Four strictly correlated electrons in a row of two Gaussian dots

On a continuous line, the density ρ is a sum of normalized peaks, with weights 3 for exp(−0.5x²) and 1 for exp(−0.25(x − 3)²). Pairs at distance d repel with w = 1/(d + 1). V is the least mean repulsion of any plan, a joint distribution of the four positions with density ρ.

Bounds on the repulsion are rounded outwards (lower ones down, upper ones up), but the terms of a sum to the nearest. Gaps come from the printed numbers.

Let N(x) be the mean number to the left of x. For falling, convex w, Seidl's plan is optimal (Colombo, De Pascale and Di Marino): draw t uniformly from (0, 1), and put the electrons where N(x) = t, t + 1, t + 2 and t + 3. It keeps the count in every interval as steady as whole numbers allow. Here the electrons' territories meet at x = −0.44, 0.40 and 1.61.

To bound its energy, cut t into K equal slices. Since w is convex, a pair's mean repulsion in a slice is at least w at its mean distance (Jensen), and at most the chord of w there, drawn across all distances that the positions' ranges allow (w at the least, if they are unbounded). For K = 5, with the chords from unrounded positions:
t | ranges of the positions | mean positions | repulsion ≥ | ≤
0 to 0.2 | −∞ to −1.50, −0.44 to −0.26, 0.40 to 0.58, 1.61 to 2.08 | −1.941, −0.349, 0.489, 1.829 | 0.3858 + 0.2915 + 0.2096 + 0.5441 + 0.3147 + 0.4274 ≥ 2.173 | 2.375
0.2 to 0.4 | −1.50 to −1.11, −0.26 to −0.10, 0.58 to 0.77, 2.08 to 2.68 | −1.29, −0.18, 0.68, 2.37 | 0.4739 + 0.3367 + 0.2146 + 0.5376 + 0.2817 + 0.3717 ≥ 2.216 | 2.248
0.4 to 0.6 | −1.11 to −0.85, −0.10 to 0.07, 0.77 to 1.00, 2.68 to 3.36 | −0.974, −0.014, 0.883, 3.016 | 0.5102 + 0.3500 + 0.2004 + 0.5271 + 0.2481 + 0.3192 ≥ 2.155 | 2.181
0.6 to 0.8 | −0.85 to −0.63, 0.07 to 0.23, 1.00 to 1.26, 3.36 to 4.19 | −0.734, 0.149, 1.125, 3.754 | 0.53107 + 0.34977 + 0.18222 + 0.50607 + 0.21716 + 0.27556 ≥ 2.061 | 2.087
0.8 to 1 | −0.63 to −0.44, 0.23 to 0.40, 1.26 to 1.61, 4.19 to ∞ | −0.5312, 0.3156, 1.4266, 4.9797 | 0.5415 + 0.3381 + 0.1536 + 0.4737 + 0.1766 + 0.2196 ≥ 1.903 | 2.034

Averaging over the slices, with the last upper bound standing for V in gap/V:
K | V ≥ | V ≤ | gap/V | time
1 | 2.06 | 4.02 | 93% | 0.01 s
2 | 2.09 | 2.53 | 21% | <0.01 s
5 | 2.1016 | 2.1850 | 4.0% | 0.02 s
20 | 2.1055 | 2.1146 | 0.43% | 0.07 s
100 | 2.10599 | 2.10695 | 0.046% | 0.3 s
500 | 2.106044 | 2.106169 | 0.0059% | 2 s

The dual certificate is the Kantorovich potential u, whose slope at x is the leftward force from the other electrons when one is at x. With u(−∞) = 0, uncertified and from unrounded positions:
x | ρ | N(x) | the others | u′ | u
−2.5 | 0.053 | 0.019 | −0.4, 0.4, 1.6 | 0.21 | 0.78
−2 | 0.16 | 0.068 | −0.4, 0.5, 1.8 | 0.27 | 0.90
−1.5 | 0.39 | 0.201 | −0.3, 0.6, 2.1 | 0.35 | 1.05
−1 | 0.73 | 0.478 | 0.0, 0.9, 2.9 | 0.42 | 1.25
−0.5 | 1.1 | 0.932 | 0.3, 1.5, 5.1 | 0.43 | 1.47
0 | 1.2 | 1.517 | −0.9, 0.9, 3.1 | 0.07 | 1.57
0.5 | 1.1 | 2.113 | −1.8, −0.3, 1.9 | −0.21 | 1.55
1 | 0.83 | 2.603 | −0.8, 0.1, 3.4 | −0.30 | 1.41
1.5 | 0.55 | 2.944 | −0.5, 0.4, 5.2 | −0.28 | 1.27
2 | 0.38 | 3.171 | −1.6, −0.3, 0.6 | −0.31 | 1.11
2.5 | 0.32 | 3.343 | −1.2, −0.1, 0.7 | −0.25 | 0.97
3 | 0.30 | 3.496 | −1.0, 0.0, 0.9 | −0.20 | 0.85
3.5 | 0.27 | 3.637 | −0.8, 0.1, 1.0 | −0.17 | 0.76
4 | 0.22 | 3.760 | −0.7, 0.2, 1.2 | −0.14 | 0.68
4.5 | 0.16 | 3.856 | −0.6, 0.3, 1.3 | −0.12 | 0.62
5 | 0.10 | 3.921 | −0.5, 0.3, 1.5 | −0.10 | 0.56
5.5 | 0.059 | 3.961 | −0.5, 0.4, 1.5 | −0.09 | 0.51
6 | 0.030 | 3.983 | −0.5, 0.4, 1.6 | −0.07 | 0.47

Moving the peaks, with their shapes fixed (K = 200):
centres | V ≥ | V ≤
0, 1.5 | 2.42053 | 2.42101
0, 2.25 | 2.26227 | 2.26270
0, 4.5 | 1.87285 | 1.87320
0, 6 | 1.73666 | 1.73700